Zero-range trimers of two identical ²³Na bosons and one ¹⁷³Yb atom

Two identical ²³Na bosons and one ¹⁷³Yb atom are at rest in the continuum, with orbital angular momentum L = 0. Units are such that ħ²/2m = 1 and 23/173. The ²³Na–¹⁷³Yb and ²³Na–²³Na pairs have zero-range s-wave forces, which act only while the third particle's wave number q is below Λ = 1. The scattering length is a₁ = −30, −200, −1000, ∞, 1000, 200 or 10 for the first, with a₂ = −10. Enclose the trimers' energies E = −B.

Bounds and ranges are rounded outwards (lower ends down, upper ends up), with λ and each entry of Schur's maximum rounded up. Percentage excesses come from the printed bounds.

Counting levels. Below the dimer threshold, the number of levels under −B equals the number of eigenvalues above 1 of the Skorniakov–Ter-Martirosian kernel K(q, q′) on 0 < q < Λ (Birman–Schwinger). With k = ħ²/2m, a pair ij and its spectator l have kinetic energy κp² + νq², where κ = kᵢ + kⱼ and ν = kₗ + kᵢkⱼ/κ, and d(q) is the pair's inverse scattering amplitude. Passing a particle k from a pair κ to a pair κ′ contributes w/(π sin φ) times the Legendre function Q₀(z) = artanh(1/z), where sin φ = k/√(κκ′) and w counts the exchanges:
²³Na–¹⁷³Yb has κ = 196/173 and ν = 219/196, so d₁(q) = √(0.9862q² + (173/196)B) − 1/a₁;
²³Na–²³Na has κ = 2 and ν ≈ 0.6329, so d₂(q) = √(0.3165q² + (1/2)B) − 1/a₂;
w = 1 and sin φ ≈ 0.1173 give K₁₁ ≈ 2.713 Q₀[((196/173)q² + (196/173)q′² + B)/((46/173)qq′)]/√(d₁(q) d₁(q′));
w = √2 and sin φ ≈ 0.6643 give K₁₂ ≈ 0.6776 Q₀[(2q² + (196/173)q′² + B)/(2qq′)]/√(d₁(q) d₂(q′)).
K is symmetric, and its other blocks vanish. These decimals are rounded, and everything is calculated from the unrounded κ, ν and sin φ.

Scale invariance. At B = 1/a = 0 and without the cut-off, each block multiplies q^(is − 1/2) by 2w sinh(φs)/[s sin 2φ cosh(πs/2)], with q measured in units of √κ. At s = 0 these form the matrix [1.0093, 2.0694; 2.0694, 0], whose top eigenvalue is at most λ = 2.635. It falls to 1 at s₀ ∈ [1.08818, 1.08819], so when every a is infinite there is an Efimov tower, with energy ratios tending to exp(2π/s₀) ≈ 321.8. Since Q₀ is positive and falls as B grows, Schur's test rules out levels below −B if d(q) ≥ λq√(ν/κ) for all q < Λ. Take a₁ = −30. The worst q is Λ, so B ≤ max of κ(λΛ√(ν/κ) + 1/a)² − νΛ², that is of 6.45 and 3.19.

Sharper tests. A trace of K² or K⁴ below 1 also excludes levels. For two-sided bounds, K is interpolated at n Gauss points on each of about 6 panels (more at shallower depths). Analyticity bounds the error in the Hilbert–Schmidt norm by a δ ∝ 3⁻ⁿ, and no eigenvalue moves by more. For the lowest level:
test | B ≥ | B ≤ | its excess over the best lower bound | time
Schur's test | – | 6.45 | 24114% | <0.01 s
tr K² < 1 | – | 0.0609 | 129% | 0.07 s
tr K⁴ < 1 | – | 0.0315 | 18% | 0.08 s
n = 7, δ ≈ 0.11 | 0.0010 | 0.060 | 125% | 0.2 s
n = 10, δ ≈ 0.0042 | 0.0257 | 0.0276 | 3.6% | 0.1 s
n = 14, δ ≈ 5.2×10⁻⁵ | 0.026626 | 0.026649 | 0.042% | 0.1 s
n = 19, δ ≈ 2.1×10⁻⁷ | 0.02663777 | 0.02663796 | 0.00071% | 0.2 s
At that level K's largest eigenvalues in size are about 1.000, −0.582, 0.225, −0.138 and 0.053; all but the 1 are slack in the traces. The leading eigenvector is 63% ²³Na–¹⁷³Yb and 37% ²³Na–²³Na. As the depth below threshold shrinks, the three highest eigenvalues rise (uncertified; the trace runs over all, unrounded):
depth | first | second | third | tr K²
3 | 0.0780 | 0.00074 | 1.0×10⁻⁵ | 0.008311
0.3 | 0.4811 | 0.0403 | 0.00408 | 0.3147
0.03 | 0.9804 | 0.2141 | 0.0488 | 1.354
0.003 | 1.235 | 0.4132 | 0.1390 | 2.277
0.0003 | 1.310 | 0.5210 | 0.2159 | 2.685
3×10⁻⁶ | 1.324 | 0.5560 | 0.2575 | 2.815
3×10⁻⁸ | 1.325 | 0.5566 | 0.2587 | 2.819

The spectrum, with n = 19 (14 for the last column) and up to five levels. Depths are measured from the threshold.
a₁ | threshold B | depths of the levels | any other is shallower than
−30 | 0 | [0.02663, 0.02664] | 1×10⁻⁹
−200 | 0 | [0.03420, 0.03421] | 1×10⁻⁹
−1000 | 0 | [0.03533, 0.03534] | 1×10⁻⁹
∞ | 0 | [0.03562, 0.03563] | 1×10⁻⁹
1000 | 1.133×10⁻⁶ | [0.03591, 0.03592]; [8.491×10⁻⁷, 8.492×10⁻⁷] | 1×10⁻⁹
200 | 2.832×10⁻⁵ | [0.03704, 0.03705]; [8.653×10⁻⁶, 8.654×10⁻⁶] | 3×10⁻⁹
10 | 0.01133 | [0.05833, 0.05834] | 1×10⁻⁶
At a₁ = −30, −200 and −1000 the trimer is Borromean, as no pair binds.